Ground-state bootstrap of three coupled Kerr oscillators with one- and two-photon driving

Bosonic modes a, b and c have, with no cut-off on the number of quanta,
  H = a†²a² − 2a†a + 0.5b†²b² + 2b†b − 3(b† + b) + c†²c² − c†c − 0.5(c†² + c²) + 2(a†b + b†a) + b†c†bc.
Bound its lowest eigenvalue E₀ on both sides.

Bounds, including derived ones, are rounded outwards (lower ones down, upper ones up). Widths and growth factors come from the printed numbers, and keep two significant digits.

Means are taken in a ground state, averaged over c → −c and complex conjugation, so they are real. The equations of motion are
  [a, H] = 2a†a² − 2a + 2b
  [b, H] = b†b² + c†bc + 2a + 2b − 3
  [c, H] = b†bc + 2c†c² − c† − c
Stationarity, ⟨[O, H]⟩ = 0, gives
  O = a: 2⟨a†a²⟩ − 2⟨a⟩ + 2⟨b⟩ = 0
  O = b: ⟨b†b²⟩ + ⟨c†bc⟩ + 2⟨a⟩ + 2⟨b⟩ − 3 = 0
  O = a²: 4⟨a†a³⟩ − 2⟨a²⟩ + 4⟨ab⟩ = 0
  O = a†b: −2⟨a†b†a²⟩ + ⟨b†²ab⟩ + ⟨b†c†ac⟩ + 2⟨a†a⟩ + 4⟨b†a⟩ − 2⟨b†b⟩ − 3⟨a⟩ = 0
  O = ab: 2⟨a†a²b⟩ + ⟨b†ab²⟩ + ⟨c†abc⟩ + 2⟨a²⟩ + 2⟨b²⟩ − 3⟨a⟩ = 0
No operator lowers the ground energy, so ⟨O†[H, O]⟩ ≥ 0:
  O = a: −2⟨a†²a²⟩ + 2⟨a†a⟩ − 2⟨b†a⟩ ≥ 0
  O = a†: 2⟨a†²a²⟩ + 2⟨a†a⟩ + 2⟨b†a⟩ − 2 ≥ 0
  O = b: −⟨b†²b²⟩ − ⟨b†c†bc⟩ − 2⟨b†a⟩ − 2⟨b†b⟩ + 3⟨b⟩ ≥ 0
  O = b†: ⟨b†²b²⟩ + ⟨b†c†bc⟩ + 2⟨b†a⟩ + 4⟨b†b⟩ + ⟨c†c⟩ − 3⟨b⟩ + 2 ≥ 0
  O = a†a: −2⟨b†a⟩ ≥ 0
  O = a†b: 2⟨a†²b†a²b⟩ − ⟨a†b†²ab²⟩ − ⟨a†b†c†abc⟩ − 2⟨a†b†a²⟩ + 2⟨b†²ab⟩ − ⟨b†²b²⟩ − ⟨b†c†bc⟩ + 3⟨a†ab⟩ − 2⟨b†a⟩ − 4⟨b†b⟩ + 3⟨b⟩ ≥ 0

By themselves, squares O†O with O above degree 2 add nothing, since their leading terms can't cancel. They count in the rows that impose both ⟨O†O⟩ ≥ 0 and ⟨O†[H, O]⟩ ≥ 0. The table has the least and greatest ⟨H⟩ that the constraints allow, for all O up to a degree, from exactly checked semidefinite duals. The width between them is relative to 1.38, the best upper bound's gain over the best coherent state, whose energy is about −10.489.

constraints | free moments | lower | upper | width | seconds
squares only | 64 | −11.8703 | none | — | 0.09
both, degree 2 | 108 | −11.8702 | −9.51 | 1.7 | 0.4
both, degree 3 | 406 | −11.864172 | −11.8620 | 0.0016 | 34

A trial state with 18 oscillator states a mode gives E₀ ≤ −11.864155. With constraints left out at degree 3, each bound's distance from the opposite end of the best interval, [−11.864172, −11.864155], grows by the factor in brackets:

restriction | lower | upper
O above degree 2 only annihilates | −11.8676 (×200) | −11.18 (×310)
O above degree 2 has at most one creation operator | −11.86506 (×53) | −11.68 (×85)
no O above degree 2 mixes modes | −11.8659 (×100) | −11.45 (×190)
⟨O†[H, O]⟩ ≥ 0 only to degree 2, stationarity kept | −11.86432 (×9.7) | −11.781 (×38)
⟨O†O⟩ only to degree 2 | −11.8667 (×150) | −11.815 (×23)

With ⟨H⟩ at most the trial state's energy, the constraints bound other means, beside uncertified values.

mean of | certified at degree 3 | an optimum with squares only
a†a | [2.33600, 2.33609] | 2.34
b†b | [2.15986, 2.15991] | 2.16
c†c | [0.07602, 0.07607] | 0.078
a†²a² | [3.97041, 3.97074] | 3.96
a† + a | [−2.82179, −2.82170] | −2.82
a†² + a² | [2.96866, 2.96879] | 2.95
a†b + b†a | [−4.33756, −4.33741] | −4.34
a†b† + ab | [−3.67732, −3.67719] | −3.66
a†b†ab | [4.68764, 4.68780] | 4.69

The best coherent state, rounded to a = −1.4, b = 1.4 and c = 0, gives E₀ ≤ −10.477. The ratio ⟨a†²a²⟩/⟨a†a⟩² is in [0.7275, 0.7277], so the number distribution is narrower than Poisson's. The variance of a + a† is in [0.6781, 0.6790], below the vacuum's 1. The covariance of a†a and b†b is negative, in [−0.35811, −0.35763].